Testing the pair occupations of four fermion modes

Let pᵢ = ⟨nᵢ⟩ and pᵢⱼ = ⟨nᵢnⱼ⟩, in percent. Does any state, with any mixture of particle numbers, have these values?
  (a) p₁ = 28, p₂ = 48, p₃ = 60, p₄ = 62, p₁₂ = 14, p₁₃ = 14, p₁₄ = 28, p₂₃ = 48, p₂₄ = 24, p₃₄ = 36
  (b) p₁ = 15, p₂ = 60, p₃ = 60, p₄ = 45, p₁₂ = 10, p₁₃ = 10, p₁₄ = 10, p₂₃ = 45, p₂₄ = 30, p₃₄ = 30
  (c) p₁ = 45, p₂ = 35, p₃ = 65, p₄ = 45, p₁₂ = 15, p₁₃ = 30, p₁₄ = 15, p₂₃ = 15, p₂₄ = 35, p₃₄ = 25
  (d) p₁ = 56, p₂ = 30, p₃ = 38, p₄ = 46, p₁₂ = 20, p₁₃ = 18, p₁₄ = 12, p₂₃ = 0, p₂₄ = 12, p₃₄ = 20

(a) A two-body density matrix must obey the N-representability conditions D, G and Q. Their diagonal parts say that a pair's four outcomes have nonnegative probabilities, pᵢⱼ, pᵢ − pᵢⱼ, pⱼ − pᵢⱼ and 100 − pᵢ − pⱼ + pᵢⱼ:
modes | both | first only | second only | neither
1 2 | 14 | 14 | 34 | 38
1 3 | 14 | 14 | 46 | 26
1 4 | 28 | 0 | 34 | 38
2 3 | 48 | 0 | 12 | 40
2 4 | 24 | 24 | 38 | 14
3 4 | 36 | 24 | 26 | 14
For three modes, the unknown ⟨nᵢnⱼnₖ⟩ cancels between opposite outcomes. All three agree with probability 100 − pᵢ − pⱼ − pₖ + pᵢⱼ + pᵢₖ + pⱼₖ (the T1 condition), and i alone differs with pᵢ − pᵢⱼ − pᵢₖ + pⱼₖ (T2):
modes | agree | each alone differs
1 2 3 | 40 | 48, 0, 12
1 2 4 | 28 | 10, 38, 24
1 3 4 | 28 | 22, 38, 12
2 3 4 | 38 | 12, 0, 50

All pass, and a mixture of occupations has these values: 14% 0000, 12% 0001, 12% 0011, 24% 0110, 10% 0111, 14% 1001, 14% 1111.

(b) For pairs:
modes | both | first only | second only | neither
1 2 | 10 | 5 | 50 | 35
1 3 | 10 | 5 | 50 | 35
1 4 | 10 | 5 | 35 | 50
2 3 | 45 | 15 | 15 | 25
2 4 | 30 | 30 | 15 | 25
3 4 | 30 | 30 | 15 | 25
For triples:
modes | agree | each alone differs
1 2 3 | 30 | 40, 15, 15
1 2 4 | 30 | 25, 30, 15
1 3 4 | 30 | 25, 30, 15
2 3 4 | 40 | 15, 15, 30

All pass, and a mixture of occupations has these values: 20% 0000, 15% 0011, 15% 0101, 30% 0110, 5% 0111, 5% 1000, 10% 1111.

(c) For pairs:
modes | both | first only | second only | neither
1 2 | 15 | 30 | 20 | 35
1 3 | 30 | 15 | 35 | 20
1 4 | 15 | 30 | 30 | 25
2 3 | 15 | 20 | 50 | 15
2 4 | 35 | 0 | 10 | 55
3 4 | 25 | 40 | 20 | 15
For triples:
modes | agree | each alone differs
1 2 3 | 15 | 15, 35, 35
1 2 4 | 40 | 50, 0, 10
1 3 4 | 15 | 25, 25, 35
2 3 4 | 30 | 10, 60, 0

All pass, and a mixture of occupations has these values: 25% 0010, 10% 0011, 20% 0101, 15% 1000, 15% 1010, 15% 1111.

(d) For pairs:
modes | both | first only | second only | neither
1 2 | 20 | 36 | 10 | 34
1 3 | 18 | 38 | 20 | 24
1 4 | 12 | 44 | 34 | 10
2 3 | 0 | 30 | 38 | 32
2 4 | 12 | 18 | 34 | 36
3 4 | 20 | 18 | 26 | 36
For triples:
modes | agree | each alone differs
1 2 3 | 14 | 18, 28, 40
1 2 4 | 12 | 36, 10, 42
1 3 4 | 10 | 46, 12, 32
2 3 4 | 18 | 38, 30, 14

All pass, and a mixture of occupations has these values: 14% 0001, 20% 0011, 10% 0100, 18% 1000, 18% 1010, 8% 1100, 12% 1101.